Interstitial ordering on the stacked triangular lattice, with V₁, V₂, V₃ and W

The infinite stacked triangular lattice consists of the integer points (x, y, z), with metric R² = x² + xy + y² + 2z². Each site has an occupation n = 0 or 1, and H = Σ V nᵢnⱼ + Σ W nᵢnⱼnₖ, counting each pair once, with couplings labelled by symmetry class. The particles model guest atoms in the galleries of a layered host, ignoring any lower symmetry of the host. W acts on every image of the equilateral triangle (0,0,0), (1,0,0), (0,1,0) (2 per site).

class | R² | example | pairs per site
1 | 1 | (0,0,0) to (1,0,0) | 3
2 | 2 | (0,0,0) to (0,0,1) | 1
3 | 3 | (0,0,0) to (1,0,1), Δz = ±1 | 6

Bound the least energy per site E₀ at each filling θ from 0 to 1, for (V₁, V₂, V₃, W) = (5, 3, −3, 2), (5, 5, 5, 1), (5, 3, 1, 2), (3, 1, 1, −1) and (5, 1, 1, −3).

With spatial averages θ = ⟨n⟩, P = ⟨nᵢnⱼ⟩ and T = ⟨nᵢnⱼnₖ⟩, the energy per site is E = 3V₁P₁ + V₂P₂ + 6V₃P₃ + 2WT. An inequality that holds in every state of a small cluster can be averaged over all the cluster's symmetry images. That makes it a linear constraint on these moments in any configuration, periodic or not. Below, a, b, c, … are the values on a cluster's sites, in order, and brackets give the classes of their pairs. Coexisting domains of two structures attain the chord between their points (θ, E). Kanamori's method proves a chord to be E₀ by writing E minus the chord as a sum of nonnegative terms.

For (5, 3, −3, 2), E = 15P₁ + 3P₂ − 18P₃ + 4T. A search of periodic cells suggests these structures, with moments (θ, P₁, P₂, P₃, T):
I: the empty lattice; (0, 0, 0, 0, 0); E = 0
II: particles only where x − y − z ≡ 0 mod 3 (3-site cell); (1/3, 0, 0, 1/6, 0); E = −3
III: particles only where y + z ≡ 0 mod 2 (2-site cell); (1/2, 1/6, 0, 1/3, 0); E = −7/2
IV: vacancies only where x − y − z ≡ 0 mod 3 (3-site cell); (2/3, 1/3, 1/3, 1/2, 0); E = −3
V: the full lattice; (1, 1, 1, 1, 1); E = 4

On the triangle a (0,0,0), b (0,1,0), c (1,0,1) [ab in class 1; ac, bc in 3], the integer N = a+b−c has ⟨N⟩ = θ and ⟨N²⟩ = 3θ + 2P₁ − 4P₃, so N(N−1) ≥ 0 gives L₁ = θ + P₁ − 2P₃ ≥ 0.
Chord I–II is exact, as E + 9θ = 9L₁ + 6P₁ + 3P₂ + 4T ≥ 0.
On the equilateral triangle a (0,0,0), b (1,0,0), c (0,1,0) [all pairs in class 1], (a+b+c−1)(a+b+c−2) ≥ 0 gives L₂ = 1 − 3θ + 3P₁ ≥ 0.
Chord II–III is exact, as E − (−3θ − 2) = 9L₁ + 2L₂ + 3P₂ + 4T ≥ 0.
On (0,0,0), (0,0,1) [in class 2], L₃ = ⟨(1−a)(1−b)⟩ = 1 − 2θ + P₂ ≥ 0.
Chord III–IV is exact, as E − (3θ − 5) = 9L₁ + 2L₂ + 3L₃ + 4T ≥ 0.
On (0,0,0), (1,0,0) [in class 1], L₄ = ⟨(1−a)(1−b)⟩ = 1 − 2θ + P₁ ≥ 0.
On (0,0,0), (1,0,0), (0,1,0) [all pairs in class 1; abc in T], ⟨a(1−b)(1−c) + b(1−a)(1−c) + c(1−a)(1−b)⟩ = 3θ − 6P₁ + 3T, so L₅ = θ − 2P₁ + T ≥ 0.
Chord IV–V is exact, as E − (21θ − 17) = 9L₁ + 3L₃ + 14L₄ + 4L₅ ≥ 0.

So at chemical potential μ the ground state has θ = 1/3 for −9 < μ < −3, θ = 1/2 for −3 < μ < 3 and θ = 2/3 for 3 < μ < 21. A linear program at fixed θ also bounds E₀, starting from the range that the one-site moment leaves each term alone (Fréchet's inequalities). The table gives its bound at the θ of II, III and IV as larger clusters are admitted, and the worst gap there, relative to the 113/27 by which IV beats a random arrangement with the same θ, which has E = 32/27.

θ | 1/3 | 1/2 | 2/3 | gap
each term alone (Fréchet) | −6 | −9 | −6 | 131%
plus L on ≤ 3 sites | −3 | −7/2 | −3 | 0

For (5, 5, 5, 1), E = 15P₁ + 5P₂ + 30P₃ + 2T. The candidates are:
I: θ = 0, E = 0
VI: particles only where 2x − 2y + 3z ≡ 0 mod 6 (6-site cell); (1/6, 0, 0, 0, 0); E = 0
VII: particles only where x − y ≡ 0 mod 3 (3-site cell); (1/3, 0, 1/3, 0, 0); E = 5/3
VIII: particles only where z ≡ 0 mod 2 (2-site cell); (1/2, 1/2, 0, 0, 1/2); E = 17/2
IX: vacancies only where x − y ≡ 0 mod 3 (3-site cell); (2/3, 1/3, 2/3, 1/3, 0); E = 55/3
X: vacancies only where 2x − 2y + 3z ≡ 0 mod 6 (6-site cell); (5/6, 2/3, 2/3, 2/3, 1/2); E = 103/3
V: θ = 1, E = 52

Chord I–VI is exact, as E = 15P₁ + 5P₂ + 30P₃ + 2T ≥ 0.
On a (0,0,0), b (1,0,0), c (0,1,0), d (0,0,1), e (1,0,1), f (0,1,1) [ab, ac, bc, de, df, ef in 1; ad, be, cf in 2; ae, af, bd, bf, cd, ce in 3], N = a+b+c+d+e+f has ⟨N⟩ = 6θ and ⟨N²⟩ = 6θ + 12P₁ + 6P₂ + 12P₃, so (N−1)(N−2) ≥ 0 gives L₆ = 1 − 6θ + 6P₁ + 3P₂ + 6P₃ ≥ 0.
Chord VI–VII is exact, as E − (10θ − 5/3) = (5/3)L₆ + 5P₁ + 20P₃ + 2T ≥ 0.
On the sites of L₁, (a+b+c−1)(a+b+c−2) ≥ 0 gives L₇ = 1 − 3θ + P₁ + 2P₃ ≥ 0.
On the tetrahedron a (0,0,0), b (1,0,0), c (0,1,0), d (0,0,1) [ab, ac in 1; ad in 2; bd, cd in 3; abc in T], L₈ = ⟨abcd + a(1−b)(1−c)(1−d) + cd(1−a) + bd(1−a)⟩ = θ − 2P₁ − P₂ + 2P₃ + T ≥ 0.
On the sites of L₆, N = a+b+c+d+e+f has ⟨N⟩ = 6θ and ⟨N²⟩ = 6θ + 12P₁ + 6P₂ + 12P₃, so (N−2)(N−3) ≥ 0 gives L₉ = 1 − 4θ + 2P₁ + P₂ + 2P₃ ≥ 0.
Chord VII–VIII is exact, as E − (41θ − 12) = 5L₇ + 2L₈ + 7L₉ + 2P₃ ≥ 0.
On the tetrahedron a (0,0,0), b (0,1,0), c (0,0,1), d (1,0,1) [ab, cd in 1; ac in 2; ad, bc, bd in 3], N = a+b+c+d has ⟨N⟩ = 4θ and ⟨N²⟩ = 4θ + 4P₁ + 2P₂ + 6P₃, so (N−2)(N−3) ≥ 0 gives L₁₀ = 3 − 8θ + 2P₁ + P₂ + 3P₃ ≥ 0.
On a (0,0,0), b (1,0,0), c (0,1,0), d (0,0,1), e (1,0,1), add these lines, whose means follow the arrows:
  −2(a + b) − 3(d + e) − 4c → −14θ
  ac + bc + de → 3P₁
  ad + be → 2P₂
  2(cd + ce) + ae + bd → 6P₃
  abc → T
Over 2⁵ states the least sum is −5, so L₁₁ = 5 − 14θ + 3P₁ + 2P₂ + 6P₃ + T ≥ 0.
Chord VIII–IX is exact, as E − (59θ − 21) = (1/2)L₅ + (15/2)L₇ + 2L₁₀ + (3/2)L₁₁ ≥ 0.
On (0,0,0), (1,0,1) [in class 3], L₁₂ = ⟨(1−a)(1−b)⟩ = 1 − 2θ + P₃ ≥ 0.
On the sites of L₆, N = a+b+c+d+e+f has ⟨N⟩ = 6θ and ⟨N²⟩ = 6θ + 12P₁ + 6P₂ + 12P₃, so (N−4)(N−5) ≥ 0 gives L₁₃ = 10 − 24θ + 6P₁ + 3P₂ + 6P₃ ≥ 0.
Chord IX–X is exact, as E − (96θ − 137/3) = 9L₄ + 2L₅ + 20L₁₂ + (5/3)L₁₃ ≥ 0.
Chord X–V is exact, as E − (106θ − 54) = 5L₃ + 19L₄ + 2L₅ + 30L₁₂ ≥ 0.
So θ = 1/6 for 0 < μ < 10, θ = 1/3 for 10 < μ < 41, θ = 1/2 for 41 < μ < 59, θ = 2/3 for 59 < μ < 96 and θ = 5/6 for 96 < μ < 106.

For (5, 3, 1, 2), E = 15P₁ + 3P₂ + 6P₃ + 4T. The candidates are:
I: θ = 0, E = 0
VI: θ = 1/6, E = 0
II: θ = 1/3, E = 1
III: θ = 1/2, E = 9/2
IV: θ = 2/3, E = 9
X: θ = 5/6, E = 18
V: θ = 1, E = 28

Chord I–VI is exact, as E = 15P₁ + 3P₂ + 6P₃ + 4T ≥ 0.
Chord VI–II is exact, as E − (6θ − 1) = L₆ + 9P₁ + 4T ≥ 0.
Chord II–III is exact, as E − (21θ − 6) = 3L₂ + 3L₉ + 4T ≥ 0.
On the sites of L₆, N = a+b+c+d+e+f has ⟨N⟩ = 6θ and ⟨N²⟩ = 6θ + 12P₁ + 6P₂ + 12P₃, so (N−3)(N−4) ≥ 0 gives L₁₄ = 2 − 6θ + 2P₁ + P₂ + 2P₃ ≥ 0.
Chord III–IV is exact, as E − (27θ − 9) = 3L₂ + 3L₁₄ + 4T ≥ 0.
Chord IV–X is exact, as E − (54θ − 27) = 17L₄ + 4L₅ + L₁₃ ≥ 0.
Chord X–V is exact, as E − (60θ − 32) = 3L₃ + 23L₄ + 4L₅ + 6L₁₂ ≥ 0.
So θ = 1/6 for 0 < μ < 6, θ = 1/3 for 6 < μ < 21, θ = 1/2 for 21 < μ < 27, θ = 2/3 for 27 < μ < 54 and θ = 5/6 for 54 < μ < 60.

For (3, 1, 1, −1), E = 9P₁ + P₂ + 6P₃ − 2T. The candidates are:
I: θ = 0, E = 0
VI: θ = 1/6, E = 0
VII: θ = 1/3, E = 1/3
XI: particles only where 2x − 2y + 3z ≡ 0, 1, 3 mod 6 (6-site cell); (1/2, 1/6, 1/3, 1/6, 0); E = 17/6
IX: θ = 2/3, E = 17/3
X: θ = 5/6, E = 29/3
V: θ = 1, E = 14

On the sites of L₅, ⟨ab(1−c) + ac(1−b) + bc(1−a)⟩ = 3P₁ − 3T, so L₁₅ = P₁ − T ≥ 0.
Chord I–VI is exact, as E = 2L₁₅ + 7P₁ + P₂ + 6P₃ ≥ 0.
Chord VI–VII is exact, as E − (2θ − 1/3) = (1/3)L₆ + 2L₁₅ + 5P₁ + 4P₃ ≥ 0.
On the sites of L₅, L₁₆ = ⟨(1−a)(1−b)(1−c)⟩ = 1 − 3θ + 3P₁ − T ≥ 0.
On a (0,0,0), b (1,0,0), c (0,1,0), d (0,0,1), e (1,0,1), f (0,1,1), add:
  −2(a + b + c + d + e + f) → −12θ
  ab + ac + bc + de + df + ef → 6P₁
  ae + af + bd + bf + cd + ce → 6P₃
  −(abc + def) → −2T
Over 2⁶ states the least sum is −4, so L₁₇ = 2 − 6θ + 3P₁ + 3P₃ − T ≥ 0.
Chord VII–XI is exact, as E − (15θ − 14/3) = L₇ + L₉ + (4/3)L₁₆ + (2/3)L₁₇ ≥ 0.
Chord XI–IX is exact, as E − (17θ − 17/3) = L₁₄ + L₁₆ + (4/3)L₁₇ + (1/3)T ≥ 0.
Chord IX–X is exact, as E − (24θ − 31/3) = L₄ + 4L₁₂ + (1/3)L₁₃ + 2L₁₆ ≥ 0.
Chord X–V is exact, as E − (26θ − 12) = L₃ + 3L₄ + 6L₁₂ + 2L₁₆ ≥ 0.
So θ = 1/6 for 0 < μ < 2, θ = 1/3 for 2 < μ < 15, θ = 1/2 for 15 < μ < 17, θ = 2/3 for 17 < μ < 24 and θ = 5/6 for 24 < μ < 26.

For (5, 1, 1, −3), E = 15P₁ + P₂ + 6P₃ − 6T. The candidates are:
I: θ = 0, E = 0
VI: θ = 1/6, E = 0
VII: θ = 1/3, E = 1/3
XII: vacancies only where 2x − 2y + 3z ≡ 0, 2 mod 6 (6-site cell); (2/3, 1/2, 1/3, 1/3, 1/2); E = 41/6
V: θ = 1, E = 16

Chord I–VI is exact, as E = 6L₁₅ + 9P₁ + P₂ + 6P₃ ≥ 0.
Chord VI–VII is exact, as E − (2θ − 1/3) = (1/3)L₆ + 6L₁₅ + 7P₁ + 4P₃ ≥ 0.
On the sites of L₁₇, add:
  −3(a + b + c + d + e + f) → −18θ
  2(ab + ac + bc + de + df + ef) → 12P₁
  ad + be + cf → 3P₂
  ae + af + bd + bf + cd + ce → 6P₃
  −2(abc + def) → −4T
Over 2⁶ states the least sum is −5, so L₁₈ = 5 − 18θ + 12P₁ + 3P₂ + 6P₃ − 4T ≥ 0.
Chord VII–XII is exact, as E − ((39/2)θ − 37/6) = (3/2)L₁₅ + (11/6)L₁₆ + (4/3)L₁₇ + (1/3)L₁₈ ≥ 0.
Chord XII–V is exact, as E − ((55/2)θ − 23/2) = L₃ + 6L₁₂ + (3/2)L₁₅ + (9/2)L₁₆ ≥ 0.
So θ = 1/6 for 0 < μ < 2, θ = 1/3 for 2 < μ < 39/2 and θ = 2/3 for 39/2 < μ < 55/2. At θ = 1/3 the linear program's bound, with Fréchet's inequalities always kept, drops from 1/3 to 0 without L₁₅. No other single L matters there.

The searches whose results were kept took 1 s.